Bound states of a waveguide link with two leads

· · A B · · ·
· · C D E F ·
· G H · I J →
← K · · · · ·

The lettered columns are 1, 2, 2, 1 and 1 wide, and the rows, from the top, 2, 1, 1 and 2 high. Each arrow continues its row or column to infinity. With hard walls, bound the eigenvalues λₙ of −∇² below the continuum.

Bounds are rounded outwards (lower ones down, upper ones up). Gaps and binding energies come from the printed numbers.

The leads are 1 and 2 wide, so the continuum's edge is π²/4 = 2.467401. Hersch's method gives each shared border its own number p, and adds p∫ψ² over that border to the energy on one side and −p∫ψ² on the other, which changes nothing in total. Each piece then separates into intervals with these Robin coefficients at their ends (∞ at walls), and λ₁ is at least the lowest piece's level. The table gives each interval's two coefficients and its ground state, with rounded constants and coordinates measured within the piece, and adds up the exact levels, each rounded down.

piece | x ends: ground state | y ends: ground state | level ≥
A | (∞, 0.06): sin(0.822x) | (0.22, ∞): sin(0.905(2−y)) | 0.675 + 0.818 = 1.493
B | (−0.06, ∞): sin(0.745(2−x)) | (0.38, ∞): sin(0.972(2−y)) | 0.555 + 0.944 = 1.499
C | (∞, 0.51): sin(1.02x) | (1.04, −0.22): sin(0.679y + 0.58) | 1.035 + 0.461 = 1.496
D | (−0.51, 1.87): sinh(0.382(2−x) + 0.21) | (∞, −0.38): sin(1.28y) | −0.147 + 1.645 = 1.498
E | (−1.87, 0.91): cosh(1.90(1−x) + 0.52) | (1.88, ∞): sin(2.26(1−y)) | −3.609 + 5.124 = 1.515
F | (−0.91, ∞): sin(0.515(1−x)) | (−0.55, ∞): sin(1.11(1−y)) | 0.265 + 1.234 = 1.499
G | (∞, −1.92): sinh(1.82x) | (1.61, ∞): sin(2.20(1−y)) | −3.321 + 4.849 = 1.528
H | (1.92, ∞): sin(1.28(2−x)) | (∞, −1.04): sinh(0.348y) | 1.631 − 0.121 = 1.510
I | (∞, 1.46): sin(2.16x) | (∞, −1.88): sinh(1.78y) | 4.684 − 3.151 = 1.533
J | (−1.46, 2.89): sinh(1.40(1−x) + 0.53) | (∞, 0.55): sin(1.86y) | −1.959 + 3.454 = 1.495
K | (0.98, ∞): sin(2.02(1−x)) | (∞, −1.61): sinh(1.60y) | 4.088 − 2.576 = 1.512

The lead at K, with p = −0.98, has π²/4 − 0.98² ≥ 1.507 and the lead at J, with p = −2.89, has π² − 2.89² ≥ 1.517. So λ₁ ≥ 1.493.

Cutting off a lead 1.5 widths down with a Robin wall of coefficient κ leaves a tail that costs at least its threshold minus κ². So λₙ is at least the smaller of that and the cut region's n-th level, which finite elements bound by Lehmann–Goerisch. The same functions, with tails that decay at the rate κ, give upper bounds. Binding is the edge minus the upper bound.

n | widest lead's κ | lower | upper | binding/edge | gap/binding
1 | 0.9478 | 1.56878 | 1.56880 | 36.4% | 0.0022%

Neumann cuts at the arrows' tails (Robin ones in narrower leads) leave level 2 at or above 3.192, so exactly one level lies below the edge. The maps give the trial probabilities in percent (uncertified).

n = 1, with under 1% in the leads:
 · 38 33  ·  ·
 · 17 10 <1 <1
<1  2  · <1 <1
<1  ·  ·  ·  ·